A Landau-level droplet of eight spin-polarized fermions at L = 51 with V₁ and V₃ repulsion: bounds from smaller clusters

Eight spin-polarized fermions in the plane are restricted to one Landau level, with orbitals of angular momentum 0, 1, 2, … and total angular momentum L = 51, which leaves 764 states. A pair of relative angular momentum m (odd) has the energy V_m = 1 at m = 1, 0.25 at m = 3 and 0 beyond. Bound the least interaction energy E.

Bounds are rounded outwards (lower ones down, upper ones up), the certificate's constant down, and the first term of each S(x) up. Gaps come from the printed numbers.

The energy is Σ V_m n_m, where n_m ≥ 0 is the mean number of pairs with that m, so conditions on the n_m bound it from below. The m of the 28 pairs sum to 8/2 times the part of L that isn't in the centre of mass, so Σ m n_m ≤ 8·51/2 = 204, a mean m ≤ 51/7. That allows n₅ = 28, so it gives only E ≥ 0.

The guiding-centre structure factor at wave number √x is a mean square. Averaged over directions, that says S(x) = 4 exp(x/2) + Σ n_m L_m(x) ≥ 0, with Laguerre's L_m. With the first term rounded up, that optimum has S(0.7) ≈ 5.68 + 28·(−0.573) ≈ −10.4. Imposing it at 19 points up to x = 5 gives 3.32, at n₁ ≈ 1.17, n₃ ≈ 8.63, n₅ ≈ 8.67, n₁₃ ≈ 4.67 and n₁₅ ≈ 4.86 (rounded afterwards). The rounded certificate is V_m ≥ 0.654 − 0.0442 m + 0.874 L_m(0.5) + 0.174 L_m(1.2) + 0.0255 L_m(1.5) for m = 1, 3, …, 51, so E ≥ 28·0.654 − 0.0442·204 − 0.874·5.14 − 0.174·7.29 − 0.0255·8.47 ≥ 3.31. The unrounded certificate, which isn't printed, proves the stronger 3.32.

Clusters give another bound. Let e_k(M) be the least energy of k particles with angular momentum M. Any k of the eight have the same energy per pair as the whole, and a mean internal M ≤ 51(k − 1)/7, so the lower convex hull of e_k over all M ≤ 51 bounds that energy. Only M near the mean are listed, but the hull also takes in the others, bounded by diagonalization or by the hull for k − 1.
k = 3, mean M ≤ 102/7: for M = 10 to 19, e₃ ≥ 0.3377, 0.3377, 0.0757, 0.0757, 0.0757, 0, 0, 0, 0, 0. The hull rests on M = 12 and 15, so E ≥ (28/3)·[(1/7)·0.0757 + (6/7)·0] ≥ 0.10.
k = 4, mean M ≤ 153/7: for M = 17 to 26, e₄ ≥ 1.0927, 0.5133, 0.5133, 0.4966, 0.4966, 0.2095, 0.2095, 0.2095, 0.2095, 0.0564. The hull rests on M = 18 and 22, so E ≥ (28/6)·[(1/28)·0.5133 + (27/28)·0.2095] ≥ 1.02.
k = 5, mean M ≤ 204/7: for M = 25 to 34, e₅ ≥ 1.3589, 1.3589, 1.2719, 1.2329, 1.1688, 0.7312, 0.7312, 0.6718, 0.6598, 0.5615. The hull rests on M = 25 and 30, so E ≥ (28/10)·[(6/35)·1.3589 + (29/35)·0.7312] ≥ 2.34.

From above, the best single configuration, in the orbitals 0, 1, 5, 7, 8, 9, 10, 11, has n₁, n₃, …, n₁₅ ≈ 4.82, 5.57, 4.57, 3.55, 2.15, 1.41, 1.59, 1.76 and, from all its unrounded n_m, E ≤ 6.22. Diagonalization gives 3.51, 6.39, 4.88, 3.36, 2.33, 1.73, 1.59, 1.53 and E ≤ 5.11.
bound | largest matrix | E ≥ | gap/5.11 | time
pairs | 1 | 0.00 | 100% | –
pairs and S(x) | 1 | 3.32 | 35% | 70 ms
k = 3 | 30 | 0.10 | 98% | 20 ms
k = 4 | 136 | 1.02 | 80% | 40 ms
k = 5 | 674 | 2.34 | 54% | 0.4 s

For L = 48 to 53, the best of these methods, rerun at each L, put E in [3.89, 5.66], [3.67, 5.35], [3.50, 5.35], [3.32, 5.11], [3.14, 4.70], [2.97, 4.70].